Bounds on Li₃⁷⁺ (isosceles triangle with apex angle 120°, R = 0.8 bohr) carried over from other molecules

Two electrons move in the continuum around fixed nuclei: Li(1) and Li(3) are each a distance R from Li(2), at an angle of 120°, where R = 0.8. In atomic units Ĥ = h₁ + h₂ + 1/r₁₂, with h = −∇²/2 − 3/r_Li(1) − 3/r_Li(2) − 3/r_Li(3). Energies omit the nuclear repulsion, 2·9/0.8 + 9/1.3856 ≈ 28.995. The point group is C2v, with Li(1) at (0, 0.69, −0.13), Li(2) at (0, 0, 0.27) and Li(3) at (0, −0.69, −0.13). How well do certified results for other charges and sizes bound the energy E of its lowest singlet and triplet, with no new integral?

Bounds are rounded outwards (lower ones down, upper ones up), with L/κ and its weighted sum rounded down and the cost of missing charge up. Percentages come from the printed numbers.

Let another molecule have the certified lower bound L, and fit on some of these centres when enlarged κ times. Scaling gives κT − ΣZ/r + 1/r₁₂ ≥ L/κ with its charges Z, where T is the kinetic energy. Averaging over equivalent placings shares those charges out. From a library of solved molecules of comparable charge and size, a linear program picks some, with weights w that use no more repulsion than Ĥ has (Σw ≤ 1), and leave a share t = 1 − Σwκ ≥ 0 of T. If charges totalling z are missing once w is rounded down, they and tT are bounded like a hydrogenic atom, which costs z²/t for singlets and 5z²/(8t) for triplets. Then E is at least Σ wL/κ less that cost. Each row names a molecule, its charges and the centres that it is put on, and κ is the first two centres' distance here over that in the molecule (rounded up if irrational).

singlets of diatomics | L | κ | Z at Li(1) | Z at Li(2) | L/κ | w
Li₂⁴⁺ (3, 3) on Li(1), Li(2) | −13.512 | 0.8/1.25 = 0.64 | 1.5 | 3 | −21.113 | 0.359
Be₂⁶⁺ (4, 4) on Li(1), Li(2) | −23.854 | 0.8/1 = 0.8 | 2 | 4 | −29.818 | 0.353
N₂¹²⁺ (7, 7) on Li(1), Li(2) | −79.698 | 0.8/0.5 = 1.6 | 3.5 | 7 | −49.812 | 0.072
N₂¹²⁺ (7, 7) on Li(1), Li(3) | −65.942 | 1.385641/0.8 ≈ 1.73206 | 7 | 0 | −38.072 | 0.214
weighted sum |  | 0.99802084 | 2.9945 | 2.993 | −29.8392 | 0.998

With z = 2·0.0055 + 0.007 and t = 0.00197916, E ≥ −29.8392 − 0.1638 = −30.0030.

singlets of up to three centres | L | κ | Z at Li(1) | Z at Li(2) | L/κ | w
He₃⁴⁺ (2, 2, 2) on Li(1), Li(2), Li(3) | −9.817 | 0.8/1.25 = 0.64 | 2 | 2 | −15.340 | 0.666
B₃¹³⁺ (5, 5, 5) on Li(1), Li(2), Li(3) | −74.656 | 0.8/0.4 = 2 | 5 | 5 | −37.328 | 0.193
B₃¹³⁺ (5, 5, 5) on Li(1), Li(2), Li(3) | −58.189 | 0.8/0.6 = 4/3 | 5 | 5 | −43.642 | 0.14
weighted sum |  | 37459/37500 | 2.997 | 2.997 | −23.5307 | 0.999

With z = 2·0.003 + 0.003 and t = 41/37500, E ≥ −23.5307 − 0.0741 = −23.6048. From above, the library's best singlet trial function for this shape, that of He₃⁴⁺ (2, 2, 2) on Li(1), Li(2), Li(3), with κ = 0.64, has T ≤ 3.800, 1/r₁₂ ≤ 0.941 and Σ1/r ≥ 2.068 at Li(1)/Li(3) and 3.140 at Li(2), so E ≤ 3.800/0.64² + (0.941 − 6·2.068 − 3·3.140)/0.64 ≤ −23.358.

triplets of diatomics | L | κ | Z at Li(1) | Z at Li(2) | L/κ | w
LiHe³⁺ (3, 2) on Li(2), Li(1) | −9.062 | 0.8/1.5 = 8/15 | 1 | 3 | −16.992 | 0.325
Li₂⁴⁺ (3, 3) on Li(1), Li(2) | −12.860 | 0.8/1.25 = 0.64 | 1.5 | 3 | −20.094 | 0.07
B₂⁸⁺ (5, 5) on Li(1), Li(3) | −32.235 | 1.385641/1.25 ≈ 1.10852 | 5 | 0 | −29.080 | 0.377
OC¹²⁺ (8, 6) on Li(2), Li(1) | −74.797 | 0.8/0.5 = 1.6 | 3 | 8 | −46.749 | 0.226
weighted sum |  | 74823403/75000000 | 2.993 | 2.993 | −28.4575 | 0.998

With z = 2·0.007 + 0.007 and t = 176597/75000000, E ≥ −28.4575 − 0.1171 = −28.5746.

triplets of up to three centres | L | κ | Z at Li(1) | Z at Li(2) | L/κ | w
He₃⁴⁺ (2, 2, 2) on Li(1), Li(2), Li(3) | −9.139 | 0.8/1.25 = 0.64 | 2 | 2 | −14.280 | 0.666
B₃¹³⁺ (5, 5, 5) on Li(1), Li(2), Li(3) | −66.310 | 0.8/0.4 = 2 | 5 | 5 | −33.155 | 0.193
B₃¹³⁺ (5, 5, 5) on Li(1), Li(2), Li(3) | −54.247 | 0.8/0.6 = 4/3 | 5 | 5 | −40.686 | 0.14
weighted sum |  | 37459/37500 | 2.997 | 2.997 | −21.6055 | 0.999

With z = 2·0.003 + 0.003 and t = 41/37500, E ≥ −21.6055 − 0.0464 = −21.6519. From above, the library's best triplet trial function for this shape, that of He₃⁴⁺ (2, 2, 2) on Li(1), Li(2), Li(3), with κ = 0.64, has T ≤ 4.655, 1/r₁₂ ≤ 0.622 and Σ1/r ≥ 2.369 at Li(1)/Li(3) and 2.469 at Li(2), so E ≤ 4.655/0.64² + (0.622 − 6·2.369 − 3·2.469)/0.64 ≤ −21.446.

Solving this system directly shows the losses. In brackets is each bound's distance from the direct upper bound, relative to the ionization energy (the ion's ground energy, from a separate trial function, less this level's upper bound: −12.534 + 23.399 = 10.865 for ¹A₁, −12.534 + 21.461 = 8.927 for ³B₂):

spin | direct enclosure | direct, without electron repulsion | carried lower bounds | carried upper bound
singlet | [−23.3995758, −23.3995426] | −25.080 (15%) | −30.0030 (61%), −23.6048 (1.9%) | −23.358 (0.38%)
triplet | [−21.4611455, −21.4611168] | −22.475 (11%) | −28.5746 (80%), −21.6519 (2.1%) | −21.446 (0.17%)

The carried bounds alone put the triplet at least 1.7061 above the singlet.